Frustrating spins 7/2 on an edge-capped square

All 5 sites have spin s = 7/2. H = Σ J Sᵢ·Sⱼ over 6 bonds:
J = 1 on 1–4, 1–5, 2–3, 2–5
J = x on 1–2, 3–4
As x rises from 0, bound the first point x* at which the ground state's total spin changes.

Bounds are rounded outwards (lower ones down, upper ones up), and the intercepts and slopes of the states' lines are rounded up. Percentages come from the printed bounds.

Write H = A + xB. For x ≤ 0, Lieb–Mattis applies to the sublattices {1,2} and {3,4,5}, of spins 2×7/2 = 7 and 3×7/2 = 21/2, so S = 7/2. Let E be the lowest energy with S = 7/2, and F that of the other 17 sectors. Certified diagonalization (<0.1 s) gives, at x = 0:
S | multiplets | energy ≥ | slope ⟨B⟩ ≤
1/2 | 80 | −48.646 | 0.122
3/2 | 154 | −50.948 | 5.985
5/2 | 216 | −53.147 | 13.345
7/2 | 260 | −55.253 | 22.188
9/2 | 280 | −52.338 | 22.507
11/2 | 280 | −48.787 | 22.798
13/2 | 264 | −44.595 | 23.066
The 11 sectors left out have energy ≥ −39.756.

Split B into solvable pieces:
  S₁·S₂ ≥ −(7/2)×(7/2 + 1) = −15.75
  S₃·S₄ ≥ −(7/2)×(7/2 + 1) = −15.75
So B ≥ −15.75 − 15.75 = −31.5. By Weyl, F ≥ −53.147 − 31.5x while E's state at x = 0 gives E ≤ −55.252 + 22.188x, so x* ≥ 2.105/53.688 ≥ 0.0392.

E and F are concave, so they lie above their chords and below their states' lines ⟨A⟩ + x⟨B⟩. The spin holds while one of E's lines is under F's chords, and has changed once one of F's lines is under E's chords. A coarse scan first finds the spin changed at x = 0.5, so start there.
x = 0.5: E ≥ −49.452 with line −44.306 − 10.289x, and F ≥ −51.82 (S = 3/2) with line −45.566 − 12.505x.
  −55.252 + 22.188x minus F's chord is −2.105 at 0 and 7.662 at 0.5, so x* ≥ 0.5×2.105/9.767 ≥ 0.10.
  −45.566 − 12.505x minus E's chord is 9.687 at 0 and −2.3665 at 0.5, so x* ≤ 0.5×9.687/12.0535 ≤ 0.41.
x = 0.3: E ≥ −49.5 with line −53.173 + 12.245x, and F ≥ −50.268 (S = 5/2) with line −51.209 + 3.141x.
  −55.252 + 22.188x minus F's chord is −2.105 at 0 and 1.6724 at 0.3, so x* ≥ 0.3×2.105/3.7774 ≥ 0.167.
  −51.209 + 3.141x minus E's chord is 4.044 at 0 and −0.7667 at 0.3, so x* ≤ 0.3×4.044/4.8107 ≤ 0.253.
x = 0.2: E ≥ −51.09 with line −54.799 + 18.548x, and F ≥ −50.873 (S = 5/2) with line −52.574 + 8.512x.
  [0, 0.2] is safe: at worst, at 0.2, −51.089 < −50.873.
  −54.799 + 18.548x minus F's chord is −0.2164 at 0.2 and 1.0334 at 0.3, so x* ≥ 0.2 + 0.1×0.2164/1.2498 ≥ 0.217.
  −52.574 + 8.512x minus E's chord is 0.2184 at 0.2 and −0.5204 at 0.3, so x* ≤ 0.2 + 0.1×0.2184/0.7388 ≤ 0.230.
x = 0.235: E ≥ −50.4662 with line −54.4605 + 16.9976x, and F ≥ −50.6013 (S = 5/2) with line −52.2319 + 6.9393x.
  −54.4605 + 16.9976x minus F's chord is −0.18798 at 0.2 and 0.135236 at 0.235, so x* ≥ 0.2 + 0.035×0.18798/0.323216 ≥ 0.2203.
  −52.2319 + 6.9393x minus E's chord is 0.24596 at 0.2 and −0.1349645 at 0.235, so x* ≤ 0.2 + 0.035×0.24596/0.3809245 ≤ 0.2226.
x = 0.221: E ≥ −50.709 with line −54.6166 + 17.6815x, and F ≥ −50.7031 (S = 5/2) with line −52.3839 + 7.6058x.
  [0.2, 0.221] is safe: at worst, at 0.221, −50.708 < −50.704.
  −54.6166 + 17.6815x minus F's chord is −0.0058885 at 0.221 and 0.1398525 at 0.235, so x* ≥ 0.221 + 0.014×0.0058885/0.145741 ≥ 0.2215.
  −52.3839 + 7.6058x minus E's chord is 0.0059818 at 0.221 and −0.130337 at 0.235, so x* ≤ 0.221 + 0.014×0.0059818/0.1363188 ≤ 0.2217.

So 0.2215 ≤ x* ≤ 0.2217. The width is 0.090% of the lower end, and Weyl's bound reached 18% of that end. To first order in x, S = 5/2 would cross at (−53.147 + 55.253)/(22.188 − 13.345) ≈ 0.238. Classical spins start to cant near 0.191. Further diagonalization finds a ground state with S = 5/2 at x = 0.223; S = 3/2 at x = 0.5, 1 and 1.5; S = 5/2 at x = 2 and 3; S = 7/2 at x = 5 and 10.